Stability against breakup of a biexciton with hole masses 50 and 1 and electron masses 50 and 1 in a plane

Four point charges move in a continuous plane, with H = Σ pᵢ²/2mᵢ + Σᵢ<ⱼ qᵢqⱼ/rᵢⱼ and ħ = 1. Particles 1 to 4 have charges +1, −1, +1, −1 and masses 50, 50, 1, 1. E is the bottom of the spectrum, at zero total momentum. Labels such as 12 name groups of particles. Is there a bound state, and by how much?

All bounds are rounded outwards (lower ones down, upper ones up). Percentages come from the printed numbers and, except the first trial function's, are rounded down.

By the HVZ theorem the continuum starts at the lowest breakup into two fragments. A trial energy proves binding only against lower bounds on those. A fragment with no attraction counts as 0, and a pair with attraction −g/r and ν = 1/mᵢ + 1/mⱼ has −2g²/ν. Triples are bounded below by a verified local energy (Barta) or by their pairs. Upper bounds come from Gaussians or from their own breakups. Rounded outwards:
12: g = 1, ν = 0.04, energy −50
14, 23: g = 1, ν = 1.02, energy [−1.96079, −1.96078]
34: g = 1, ν = 2, energy −1
123, 124: [−50.09280, −50.00000], not shown to be below its pair 12
134, 234: [−1.97258, −1.96584], at least 0.25% below its pair 14

The breakups, up to symmetry, are:
fragments | their charges | energy
12 + 34 | 0, 0 | −51
123 + 4 | +1, −1 | [−50.09280, −50.00000]
14 + 23 | 0, 0 | [−3.92158, −3.92156]
134 + 2 | +1, −1 | [−1.97258, −1.96584]
13 + 24 | +2, −2 | 0
The lowest is 12 + 34.

A first trial function is exp(−Σ aᵢⱼrᵢⱼ²), with a₁₂ = 980, a₁₄ = a₂₃ = 0.010, a₃₄ = 0.39 and the rest zero. Its kinetic energy is Σaν ≈ (980 × 0.04 + 2 × 0.010 × 1.02 + 0.39 × 2) ≈ 40.0. Each ⟨1/r⟩ is √(2π/Ω), where Ω is the pair's resistance in a network of conductances aᵢⱼ: Ω₁₂ = 0.001020, Ω₁₃ = Ω₂₄ = 50.63, Ω₁₄ = Ω₂₃ = 50.63, Ω₃₄ = 2.532. The potential energy is −78.49 + 2 × 0.3523 − 2 × 0.3523 − 1.575 ≈ −80.1. The total, about −40.1, is 21% short of −51.00000.

Sums of such Gaussians, symmetrized and with every aᵢⱼ locally optimized as a random search adds terms, under a growing cap on their widths, give in ball arithmetic the upper bounds U. Margins are relative, and rounded down.
Gaussians | U | margin below −51.00000 | seconds
1 | −40.048 | −21.5% | 0.04
3 | −50.108 | −1.75% | 0.2
8 | −50.883 | −0.230% | 0.9
20 | −50.99206 | −0.0156% | 1.9
60 | −50.99905 | −0.00187% | 3.8
200 | −50.99978 | −4.32×10⁻⁴% | 11
With one Gaussian, this search's gain over the function above is lost in the rounding.

The best U stays 2.2×10⁻⁴ above the fragments' upper bound, with ⟨r₁₃⟩ = 35 in the last trial state. So no binding is found, though these bounds don't exclude it. A separate splitting of H into triples gives E ≥ −51.12, so the binding energy is at most 0.120.